A two-dimensional donor with Rashba coupling, in a Zeeman field

In effective atomic units, H = ½p² + 3(σ_xp_y − σ_yp_x) − σ_z − 1/r, with Pauli matrices σ. Enclose E, the lowest level with J_z = L_z + σ_z/2 = −1/2, in the 2D continuum.

Bounds, including intermediate ones, are rounded outwards (lower ones down, upper ones up), and each ε up to which W ≥ 0 is proved is rounded down. Gaps and percentages come from the printed numbers.

Without the attraction, H₀ has the lowest band ½p² − √((3p_y)² + (3p_x)² + 1²). At its minimum the spin makes an angle with the field whose cosine is 1/9, and the energy is E₀ = −3²/2 − 1²/18 = −41/9.

Absorbing the coupling into a matrix gauge field costs at most (9 + 9)/2, so the diamagnetic inequality gives E ≥ −2 − 9 − 1 = −12. Giving 0.2p² to the attraction puts its lowest level in this sector, n = 1/2, at −2/0.4. Then the band of H₀ − 0.2p² starts at −3²/1.2 − 0.6·1²/18 = −113/15. Together, E ≥ −12.534. From above, the trial function e^(−λr) with n, m, spin = 1/2, 0, ↓ has ⟨H⟩ = 0.5λ² − 2λ + 1, and λ = 2 gives E ≤ −1.

To prove E ≥ ε, show that H − ε has no negative eigenvalue. For a share t of the kinetic energy, write H − ε = [t(p² + λ²)/2 − 1/r] + W. The bracket is diagonal in the Sturmians, which are Coulomb functions with the common exponent λ and ⟨1/r⟩ = 1. Its entries are tλn − 1, with n = radial nodes + |m| + ½, so only the first few are negative. If W ≥ 0, then W ≥ WP(PWP)⁻¹PW for any projector P (Aronszajn), and with P on a few Sturmians that leaves a finite matrix. For one function φ, with w = ⟨s, Wφ⟩ on each Sturmian s, the determinant changes sign, so that one negative eigenvalue is lifted, if ⟨φ, Wφ⟩ + Σw²/(tλn − 1) < 0. Sturmians left out of a table have w = 0.

Take t = 0.31, λ = 4 and ε = −9.1. Then the band of H₀ − 0.155p² starts at −3²/1.38 − 0.69·1²/18 ≥ −6.56008. That is at least ε + tλ²/2 = −6.62, so W ≥ 0. For the single Sturmian φ with n, m, spin = 1/2, 0, ↓,
  Wφ = [1.38/r + 1.1 + 3(σ_xp_y − σ_yp_x) − σ_z]φ.
The table has each operator's element between s and φ at λ = 1. By scaling, w is their sum with the weights 1.1/4 = 0.275, 3 and −1/4 = −0.25, plus 1.38 for s = φ.
s (n, m, spin) | overlap | σ_xp_y − σ_yp_x | σ_z | w | tλn − 1 | w²/(tλn − 1)
1/2, 0, ↓ | 1/2 | 0 | −1/2 | 1.643 | −0.38 | −7.104
3/2, 0, ↓ | −1/2 | 0 | 1/2 | −0.2625 | 0.86 | 0.08012
3/2, −1, ↑ | 0 | −√2/2 | 0 | −2.121 | 0.86 | 5.231
The last column and ⟨φ, Wφ⟩ = 1.643 add up to −0.15 < 0. That lifts the bracket's only negative entry, so E ≥ −9.1.

A mixture φ = Σ c·s does better, at t = 0.25, λ = 4 and ε = −8.26. Then the band of H₀ − 0.125p² starts at −3²/1.5 − 0.75·1²/18 = −145/24. That covers ε + tλ²/2 = −6.26. With ⟨X⟩ for ⟨s, Xφ⟩ at λ = 4,
  w = ⟨s, Wφ⟩ = 3·n·c + 0.26⟨1⟩ + 3⟨σ_xp_y − σ_yp_x⟩ − ⟨σ_z⟩.
s (n, m, spin) | c | ⟨1⟩ | ⟨σ_xp_y − σ_yp_x⟩ | ⟨σ_z⟩ | w | tλn − 1 | w²/(tλn − 1)
1/2, 0, ↓ | 15 | 1.8750 | −4.9497 | −1.8750 | 10.013 | −0.5 | −200.52
3/2, 0, ↓ | 0 | −1.6250 | 0 | 1.6250 | −2.0475 | 0.5 | 8.3845
3/2, −1, ↑ | 7 | 2.62500 | −11.3137 | 2.62500 | −4.3836 | 0.5 | 38.432
5/2, 0, ↓ | −1 | −0.625000 | 4.94975 | 0.625000 | 6.5618 | 1.5 | 28.705
5/2, −1, ↑ | 0 | −1.5155 | 0 | −1.5155 | 1.1215 | 1.5 | 0.839
7/2, 0, ↓ | 0 | 0.37500 | 0 | −0.37500 | 0.47250 | 2.5 | 0.0893
7/2, −1, ↑ | 0 | 0 | 1.73205 | 0 | 5.1962 | 2.5 | 10.800
Here Σ cw = 112.9 and the last column sums to −113.3. Their total is negative, so E ≥ −8.26.

Now P takes all Sturmians with n ≤ N. The upper bound is Rayleigh–Ritz's in the same shells, with its own λ, and both are checked in interval arithmetic.
N | functions | λ | t | lower | upper | gap/binding | seconds, given λ
1/2 | 1 | 4 | 0.31 | −9.1 | −1.0 | 2.3 | 0.009
3/2 | 3 | 4 | 0.27 | −8.37 | −7.29 | 0.31 | 0.009
5/2 | 5 | 4 | 0.254 | −8.110 | −7.83 | 0.081 | 0.01
9/2 | 9 | 4 | 0.249 | −8.0333 | −8.017 | 0.0047 | 0.01
13/2 | 13 | 4 | 0.249 | −8.02869 | −8.02788 | 2.3e-4 | 0.01
19/2 | 19 | 4 | 0.249 | −8.0284398 | −8.0284313 | 2.4e-6 | 0.01
27/2 | 27 | 4 | 0.24 | −8.028436913 | −8.028436890 | 6.6e-9 | 0.009
The binding energy obeys 3.472881334 ≤ E₀ − E ≤ 3.472881358, and relative gaps use its lower end. The earlier lower bounds fall short of the best upper one by 114% (diamagnetic inequality), 130% (shared kinetic energy), 31% (one-function projection) and 6.7% (mixture).

Perturbation theory from −2 adds 1 at first order, and −9 (|m| = 1) at second order. Its total, −10.00, is below the best lower bound by 57% of the binding energy.

At N = 13/2 and λ = 4, a small t leaves more Sturmians with tλn < 1, and a large t makes W ≥ 0 fail sooner:
t | 1/(tλ) | W ≥ 0 is proved up to ε = | lower
0.02 | 12.5 | −4.807 | none found
0.06 | 4.17 | −5.320 | −8.0375
0.1 | 2.50 | −5.850 | −8.0316
0.249 | 1.00 | −8.026 | −8.02869
0.49 | 0.510 | −12.772 | −12.78

The best Ritz function's moments (uncertified), with the first trial's in brackets, are ⟨1/r⟩ ≈ 5.22 (4.00), ⟨r⟩ ≈ 0.355 (0.500), ⟨σ_xp_y − σ_yp_x⟩ ≈ −3.68 (0) and ⟨σ_z⟩ ≈ −0.108 (−1.00). The weights of abs(m) = 0 and 1 are 0.5539 and 0.4461.

Varying the Zeeman field:
Zeeman field | E₀ | binding at least | at most
0 | −4.5 | 3.6871 | 3.6872
0.5 | −325/72 | 3.5812 | 3.5813
1 | −41/9 | 3.4728 | 3.4729
2 | −85/18 | 3.2506 | 3.2507
4 | −97/18 | 2.7913 | 2.7914

The sector's lowest level of H + gσ_z is concave in g, and its slope is the mean ⟨σ_z⟩. So the chords between lower bounds at ±g and E ≤ −8.028436890 enclose that mean.
g | lower at g | lower at −g | mean ≥ | ≤
0.3 | −8.065391542 | −8.000776166 | −0.124 | −0.092
0.03 | −8.031715717 | −8.025251058 | −0.1093 | −0.1061
0.003 | −8.028760612 | −8.028114143 | −0.10791 | −0.10758